Four strictly correlated electrons in a three-dimensional harmonic dot

In continuous three-dimensional space, four electrons have the angle-averaged density ρ of oscillator orbitals of unit length. By radial nodes and angular momentum, the occupations are 2 in (0, 0) and 2 in (0, 1). Pairs at distance d repel with w = exp(−d/2)/d. V is the least mean repulsion of any plan, a joint distribution of the 4 positions with density ρ.

Bounds on V are rounded outwards (lower ones down, upper ones up), and percentages come from the printed numbers.

A first bound uses only ∫r²ρ = 2·1.5 + 2·2.5 = 8. As Σ_{i<j} d² = 4Σ|r_i|² − |Σr_i|², the mean d² of the 6 pairs is at most (2/3)·8 ≈ 5.33, and since w is falling and convex in d², V is at least 6 times w at that d²: V ≥ 0.81.

Upper bounds. The mean number N(r) within r is 1, 2, … at r = 0.942, 1.29, 1.66. Cut ρ into 1600 thin shells of equal weight, deal them into 400 equally likely configurations, optimize each one's angles and rotate it at random. Placing electrons at N(r) = t, 1 + t, 2 + t, … for 0 < t < 1 gives V ≤ 1.053699, the zigzag t, 2 − t, 2 + t, 4 − t gives 1.022149, and annealing the deal gives 1.018269 (5 s).

Lower bounds. Suppose w ≥ g = u(r) + u(r′) + Σ_{l≤L} K_l(r, r′) P_l(cos θ) at all radii and mutual angles θ, where each kernel K_l is positive semidefinite. Summed over all pairs and self-pairs, its term is a sum of squared multipole moments, which average at least those of ρ (zero for l > 0). So V ≥ 3∫ρu + ½∬ρρK₀ − ½Σ∫ρK_l(r, r). A semidefinite program finds g in 18 radial splines, and interval arithmetic checks it everywhere, lowering it slightly where needed. Gaps to the best plan are relative to its repulsion:
L | unknowns | V ≥ | gap | time | g at r = r′ = 1.3
0 | 171 | 0.714625 | 30% | 5 s | 0.105
1 | 342 | 1.018024 | 0.024% | 6 s | 0.206 + 0.128 cos θ
2 | 513 | no gain | 0.024% | 8 s | 0.205 + 0.127 cos θ
3 | 684 | no gain | 0.024% | 10 s | 0.206 + 0.128 cos θ
Terms of g under 0.0005 in size are left out.

So 1.018024 ≤ V ≤ 1.018269. What follows is uncertified.

The bound's derivative approximates the Kantorovich potential v = δV/δρ; a trap −v would balance the repulsion. The last three columns are averages over the best plan, for an electron at r and for the count within r:
r | N(r) | ρ | v − v(2.2) | outward force | distance to nearest neighbour | count's variance
0.52 | 0.20 | 0.32 | 0.689 | 0.43 | 1.8 | 0.16
0.77 | 0.59 | 0.28 | 0.573 | 0.49 | 1.7 | 0.24
0.94 | 1.00 | 0.24 | 0.489 | 0.50 | 1.7 | 0.16
1.1 | 1.44 | 0.19 | 0.410 | 0.48 | 1.7 | 0.50
1.2 | 1.74 | 0.17 | 0.363 | 0.47 | 1.7 | 0.71
1.4 | 2.34 | 0.12 | 0.273 | 0.43 | 1.8 | 0.78
1.5 | 2.62 | 0.095 | 0.231 | 0.41 | 1.8 | 0.60
1.7 | 3.10 | 0.058 | 0.154 | 0.36 | 1.8 | 0.24
1.9 | 3.46 | 0.033 | 0.0865 | 0.32 | 2.1 | 0.25
2.2 | 3.79 | 0.012 | 0 | 0.26 | 2.4 | 0.17

How closely the rounded series for g follow w at r = r′ = 1.3:
θ | w | L = 1
15° | 2.487 | 0.330
30° | 1.061 | 0.317
45° | 0.611 | 0.297
60° | 0.402 | 0.270
75° | 0.286 | 0.239
90° | 0.217 | 0.206
105° | 0.173 | 0.173
120° | 0.144 | 0.142
150° | 0.113 | 0.095
180° | 0.105 | 0.078

Each program's dual is a relaxed pair distribution. In any plan 4 + 2⟨Σ_{i<j} P_l(cos θ)⟩ is a mean square, but these distributions need to keep it nonnegative only for l ≤ L:
l | L = 1 | plan
1 | 0.1 | 0.1
2 | 0.1 | 0.1
3 | 8 | 8
4 | 4 | 4
5 | 0.8 | 0.9
6 | 6 | 5

Some of the plan's configurations, as radii and angles from the outermost, with their repulsion before rounding:
1.6 at 0°, 1.6 at 109°, 1.6 at 109°, 0.41 at 109°: repulsion 0.991
1.8 at 0°, 1.4 at 107°, 1.4 at 107°, 0.60 at 101°: repulsion 1.03
2.0 at 0°, 1.3 at 105°, 1.2 at 105°, 0.72 at 99°: repulsion 1.04
2.2 at 0°, 1.2 at 103°, 1.1 at 102°, 0.82 at 97°: repulsion 1.03
2.0 at 0°, 1.4 at 106°, 0.90 at 100°, 0.87 at 100°: repulsion 1.04